Choosing moments to bound the energy of a C₁₈H₁₄ hydrocarbon with three hexagons in the Hubbard model

The molecule is C₁₈H₁₄, with the SMILES C=C1C=CC=C2C=CC(=CC3=CC=CC=C3)C=C12. Its 18 carbons, numbered in that order, have one π orbital each, and the 20 bonds are 1–2–…–16, 17–18, 2–18, 6–18, 9–17 and 11–16. The Hamiltonian is H = −t Σ hᵢⱼ + U Σ nᵢ↑nᵢ↓, where hᵢⱼ = Σσ (c†ᵢσ cⱼσ + h.c.) hops along a bond. Here t = 1 and U = 2, so energies are in units of t.

E₀ is the lowest energy of this finite lattice model with 18 π electrons. Which of 11 families of constraints raise a lower bound on it most cheaply?

Bounds are rounded outwards (lower ones down, upper ones up). Unless stated otherwise, gaps and percentages come from the printed numbers.

The Hückel levels are ±2.394, ±2.145, ±1.789, ±1.473, ±1.272, ±1 (twice), ±0.813 and ±0.143, so 18 free electrons close a shell below a gap of 0.286, at a total of −24.06. With the interaction, the best determinant found, which breaks spin symmetry with |n↑ − n↓| up to 0.69, gives E₀ ≤ −15.278, and a matrix-product state of bond dimension 200 gives E₀ ≤ −16.365. Their difference, 1.087, serves as the correlation energy.

A ground state makes the matrix ⟨A†B⟩ positive semidefinite for A, B in any list of operators, and has ⟨A†(Σnᵢ − 18)⟩ = 0, so the least ⟨H⟩ under these conditions is a lower bound. The first list has 1, cᵢσ, nᵢ, nᵢ↑nᵢ↓, cᵢ↑cᵢ↓, the spins Sᵢ and their adjoints. Averaging over spin rotations, particle–hole conjugation and the symmetry (12↔16, 13↔15) leaves 573 unknown moments, and the bound is −24.058, which up to rounding is no better than dropping the interaction. No state has the optimal moments found. They make atom 2 empty, single and double with probabilities p₀ = 0.000, p₁ = 1.000 and p₂ = 0.000, for which Cauchy–Schwarz limits √(⟨h₁₂⟩² + ⟨h₂₃⟩² + ⟨h₂,₁₈⟩²) to √(8p₁)(√p₀ + √p₂) = 0.00, yet they have √(1.479² + 0.997² + 0.819²) = 1.96.

At atom 2 the equations of motion are
  [c₂↑, H] = −c₁↑ − c₃↑ − c₁₈↑ + 2n₂↓c₂↑,
  [n₂↓c₂↑, H] = 2n₂↓c₂↑ − (n₂↓c₁↑ − S⁻₂c₁↓ + c†₁↓c₂↑c₂↓) − (n₂↓c₃↑ − S⁻₂c₃↓ + c†₃↓c₂↑c₂↓) − (n₂↓c₁₈↑ − S⁻₂c₁₈↓ + c†₁₈↓c₂↑c₂↓).
They suggest some of these 11 candidates, each taken together with adjoints, spin-rotated images and i ↔ j:
- Hubbard operators: nᵢ↓cᵢ↑ on the 18 atoms
- bond hops: c†ᵢσ cⱼσ′ on the 20 bonds
- bond pairs: cᵢσ cⱼσ′ on the 20 bonds
- spin-dressed electrons: Sᶻᵢcⱼ↑ + S⁻ᵢcⱼ↓ on the 20 bonds
- charge-dressed electrons: nᵢcⱼ↑ on the 20 bonds
- spin twists: Sᵢ×Sⱼ on the 20 bonds
- assisted hops: Σσ (nᵢ,−σ − ½)c†ᵢσ cⱼσ on the 20 bonds
- distant charge dressings: nᵢcₖ↑ on the 27 pairs i, k two bonds apart
- distant pair dressings: c†ₖ↓cᵢ↑cᵢ↓ on the 27 pairs i, k two bonds apart
- two-site density matrices: ρ ⪰ 0 on the 20 bonds
- three-site density matrices: ρ ⪰ 0 on the 27 connected triples

Each round tries every candidate left. The table gives the share of the remaining gap that it closes, and in brackets the moments that it adds. Of those that close at least 2% and a third of the round's largest share, the best per added moment is kept. A row ends when its family is kept, and too large means over 3500 moments. Nothing tried in round 5 reaches 2%, so we stop there. Figures for sets whose bounds aren't printed use unrounded values.

candidate | round 1 | round 2 | round 3 | round 4 | round 5
Hubbard operators | 88% (179)
bond hops | 77% (788) | 0% (788) | 3% (764) | 2% (670) | too large
bond pairs | 40% (284) | 0% (284) | 0% (260) | 2% (236) | too large
spin-dressed electrons | 0% (520) | 52% (747)
charge-dressed electrons | 54% (520) | 18% (747) | 4% (1217) | 11% (1101)
spin twists | 0% (142) | 0% (142) | 1% (142) | 0% (118) | 0% (118)
assisted hops | 36% (1589) | 0% (1572) | 0% (1572) | too large | too large
distant charge dressings | 0% (824) | 8% (1154) | 7% (1854) | too large | too large
distant pair dressings | 0% (877) | 5% (1207) | 6% (1907) | too large | too large
two-site density matrices | 28% (17) | 0% (0) | 0% (0) | 0% (0) | 0% (0)
three-site density matrices | 63% (855) | 9% (792) | 9% (676)

round | added | moments | largest block | seconds for the kept set | E₀ ≥ | gap/correlation energy
1 | Hubbard operators | 752 | 32 | 0.4 | −17.277 | 84%
2 | spin-dressed electrons | 1499 | 66 | 2.1 | −16.804 | 40%
3 | three-site density matrices | 2175 | 66 | 7.8 | −16.765 | 37%
4 | charge-dressed electrons | 3276 | 100 | 19 | −16.720 | 33%

The spin-dressed electrons work together with the Hubbard operators: they raise the bound by under 0.001 in round 1, but by 0.473 in round 2. Once the Hubbard operators are in, the gain from bond hops falls from 5.885 to under 0.001. Leaving one family out of the final set multiplies its gap by 2.5 (Hubbard operators), 1.91 (spin-dressed electrons), 1.19 (three-site density matrices) and 1.13 (charge-dressed electrons).

Here are some uncertified moments of the optima found, beside the symmetry-averaged trial state's. Spin correlations are left out where the energy needn't fix them yet.

moment | round 1 | round 2 | round 4 | trial state
⟨n₁↑n₁↓⟩ | 0.083 | 0.106 | 0.110 | 0.122
⟨n₂↑n₂↓⟩ | 0.170 | 0.180 | 0.183 | 0.190
⟨n₃↑n₃↓⟩ | 0.132 | 0.152 | 0.159 | 0.171
⟨n₄↑n₄↓⟩ | 0.154 | 0.166 | 0.169 | 0.179
⟨n₅↑n₅↓⟩ | 0.134 | 0.157 | 0.160 | 0.174
⟨n₆↑n₆↓⟩ | 0.164 | 0.181 | 0.184 | 0.195
⟨n₇↑n₇↓⟩ | 0.146 | 0.162 | 0.167 | 0.176
⟨h₁₂⟩ | 1.282 | 1.284 | 1.265 | 1.296
⟨h₂₃⟩ | 1.016 | 1.006 | 1.024 | 0.990
⟨h₂,₁₈⟩ | 0.846 | 0.842 | 0.846 | 0.829
⟨h₃₄⟩ | 1.262 | 1.294 | 1.299 | 1.332
⟨h₄₅⟩ | 1.228 | 1.202 | 1.200 | 1.177
⟨h₅₆⟩ | 1.069 | 1.123 | 1.131 | 1.161
⟨h₆₇⟩ | 1.028 | 1.001 | 1.001 | 0.967
⟨S₁·S₂⟩ | – | −0.308 | −0.288 | −0.288
⟨S₂·S₃⟩ | – | −0.197 | −0.171 | −0.151
⟨S₂·S₁₈⟩ | – | −0.131 | −0.110 | −0.099
⟨S₃·S₄⟩ | – | −0.304 | −0.280 | −0.280
⟨S₄·S₅⟩ | – | −0.259 | −0.240 | −0.216
⟨S₅·S₆⟩ | – | −0.230 | −0.212 | −0.206

With the multipliers checked in interval arithmetic, the families kept give −16.720 ≤ E₀ ≤ −16.365. For other values of U, here is the bracket with the first list and Hubbard operators, and the share of it that one more family closes. Families that would need 1800 moments or more in the original model are left out.

U | 1 | 4 | 8 | 16
E₀ ≤ | −19.874 | −11.228 | −6.352 | −3.299
E₀ ≥ | −20.227 | −13.073 | −8.452 | −4.746
bond hops | 0% | <0.1% | 0.1% | 0.1%
bond pairs | 0% | 0% | 0% | 0%
spin-dressed electrons | 46% | 50% | 52% | 55%
charge-dressed electrons | 15% | 19% | 19% | 16%
spin twists | 0% | 0% | 0% | 0%
two-site density matrices | 0% | 0% | 0% | 0%
three-site density matrices | 5% | 15% | 27% | 39%